Sturmian bounds for H₆⁵⁺ as an uneven chain

Nuclei 1–6, each of charge 1, are fixed on the z axis at 0, 1.2, 3, 4.2, 6 and 7.2. An electron in ℝ³, at distances r₁, …, r₆ from them, has H = −½Δ − 1/r₁ − … − 1/r₆ in atomic units. We enclose its ground energy E.

Bounds are rounded outwards (lower ones down, upper ones up), and the ratios Mv/v up for E's lower bound and down for its upper one. Gaps and percentages of −E come from the printed bounds.

The point group D∞h makes the sites within {1,6}, {2,5} and {3,4} equivalent. The table gives the distances Rᵢⱼ, the potential of the other charges Zⱼ, and ⟨H⟩ (rounded up) in each nucleus's own 1s orbital. Distances, overlaps and matrices are shown rounded, but used unrounded.
site | to 1 | to 2 | to 3 | to 4 | to 5 | to 6 | Σ Zⱼ/Rᵢⱼ | 1s energy
1 | 0 | 1.2 | 3 | 4.2 | 6 | 7.2 | 1.71 | −2.04
2 | 1.2 | 0 | 1.8 | 3 | 4.8 | 6 | 2.10 | −2.38
3 | 3 | 1.8 | 0 | 1.2 | 3 | 4.2 | 2.29 | −2.57
Site 3 gives E ≤ −2.57, and merging all 6 units of charge gives E ≥ −18.

In the inner product of −½Δ + k²/2, k/rᵢ = Σₙ Pᵢₙ/n, where Pᵢₙ projects on the n² Sturmians of shell n about site i (hydrogen orbitals, all with exponent k). So H ≥ −k²/2 exactly when K = Σ ZᵢPᵢₙ/n is at most k (Birman–Schwinger). Past shell N, replacing 1/n by 1/(N+1) raises K and gives a lower bound on E, while replacing it by 0 gives an upper bound. As Σₙ Pᵢₙ = 1, either leaves a finite matrix.

For N = 1, K ≤ 3 + ½Σ ZᵢPᵢ₁, and that sum's nonzero eigenvalues are those of Mᵢⱼ = S(Rᵢⱼ)Zⱼ, with the overlap S(R) = (1+kR)e^(−kR). For a positive v, the top one lies between the least and greatest (Mv)ᵢ/vᵢ (Collatz–Wielandt). At k = 3.6, S(1.2) = 0.071, S(1.8) = 0.011 and the rest are under 0.0005. Here are M, with its columns summed over equivalent sites, and a v:
M | 1,6 | 2,5 | 3,4 | v | Mv/v
1 | 1.000 | 0.071 | <0.001 | 1 | 1.072
2 | 0.071 | 1.000 | 0.012 | 1 | 1.083
3 | <0.001 | 0.012 | 1.071 | 1 | 1.083
So K ≤ 3 + 1.083/2 ≤ 3.6, and E ≥ −6.48.
For the upper bound, K ≥ Σ ZᵢPᵢ₁. At k = 1.6, S(1.2) = 0.428, S(1.8) = 0.218, S(3) = 0.048, S(4.2) = 0.0093, S(4.8) = 0.0040, S(6) = 0.00072 and the rest are under 0.0005. Here are M, with its columns summed over equivalent sites, and a v:
M | 1,6 | 2,5 | 3,4 | v | Mv/v
1 | 1.000 | 0.429 | 0.057 | 1 | 2.028
2 | 0.429 | 1.004 | 0.266 | 2 | 1.616
3 | 0.057 | 0.266 | 1.428 | 3 | 1.624
So K reaches 1.616 ≥ 1.6, and E ≤ −1.28.

More shells, with k tuned, give these bounds in interval arithmetic. Only functions invariant under D∞h are needed, as the ground state is positive.
N | functions | tail 6/(N+1) | lower | upper | gap/(−E) | time
1 | 3 | 3 | −6.28 | −1.34 | 175% | 30 ms
2 | 9 | 2 | −3.99 | −1.74 | 80% | 30 ms
3 | 18 | 3/2 | −3.30 | −2.12 | 42% | 20 ms
4 | 30 | 6/5 | −3.03 | −2.37 | 23% | 30 ms
6 | 63 | 6/7 | −2.88 | −2.69 | 6.7% | 30 ms
8 | 108 | 2/3 | −2.843 | −2.788 | 1.9% | 50 ms
12 | 234 | 6/13 | −2.832 | −2.818 | 0.50% | 0.1 s
16 | 408 | 6/17 | −2.8293 | −2.8237 | 0.20% | 0.2 s
20 | 630 | 2/7 | −2.8284 | −2.8253 | 0.11% | 0.5 s
From N = 12 to 20 the gap falls like N^−3.0. The upper bound passes site 3's −2.57 by N = 6. An uncertified Ritz calculation in 294 Gaussians gives −2.8273.

A cut only misprices the weight beyond it. Here, uncertified, are the N = 20 trial state's weights ⟨Pᵢₙ⟩ in percent, the Gaussians' ⟨1/rᵢ⟩ = −∂E/∂Zᵢ, and the same derivative of the N = 2 lower bound.
site | n=1 | 2 | 3 | 4 | 5 | 6 | 7 | 8 | n>8 | ⟨1/rᵢ⟩ | at N=2
1 | 1.3 | 3.5 | 7.6 | 13.3 | 20.1 | 21.4 | 13.9 | 7.1 | 11.8 | 0.313 | 0.987
2 | 7.5 | 10.7 | 21.0 | 25.0 | 17.7 | 8.0 | 3.9 | 2.0 | 4.2 | 0.493 | 1.07
3 | 43.8 | 30.5 | 16.3 | 4.2 | 2.8 | 0.6 | 0.7 | 0.2 | 0.9 | 1.02 | 1.37
So ⟨−½Δ⟩ ≈ −2.827 + 2×0.313 + 2×0.493 + 2×1.02 ≈ 0.83. Cutting only some sites from 20 shells to 2 drops the lower bound from −2.829 to −3.372 for {1,6} (19% of −E), −3.122 for {2,5} (10%) and −2.921 for {3,4} (3.3%).

Taking one nucleus away, with the others fixed, releases its repulsion less the rise in E:
removed | N | new E | repulsion lost | net energy released
1 | 16 | [−2.5556, −2.5517] | [1.7103, 1.7104] | [1.4336, 1.4407]
2 | 16 | [−2.4528, −2.4474] | [2.0972, 2.0973] | [1.7162, 1.7248]
3 | 16 | [−2.2146, −2.2047] | [2.2936, 2.2937] | [1.669, 1.683]
Losing nucleus 2 provably releases most among these.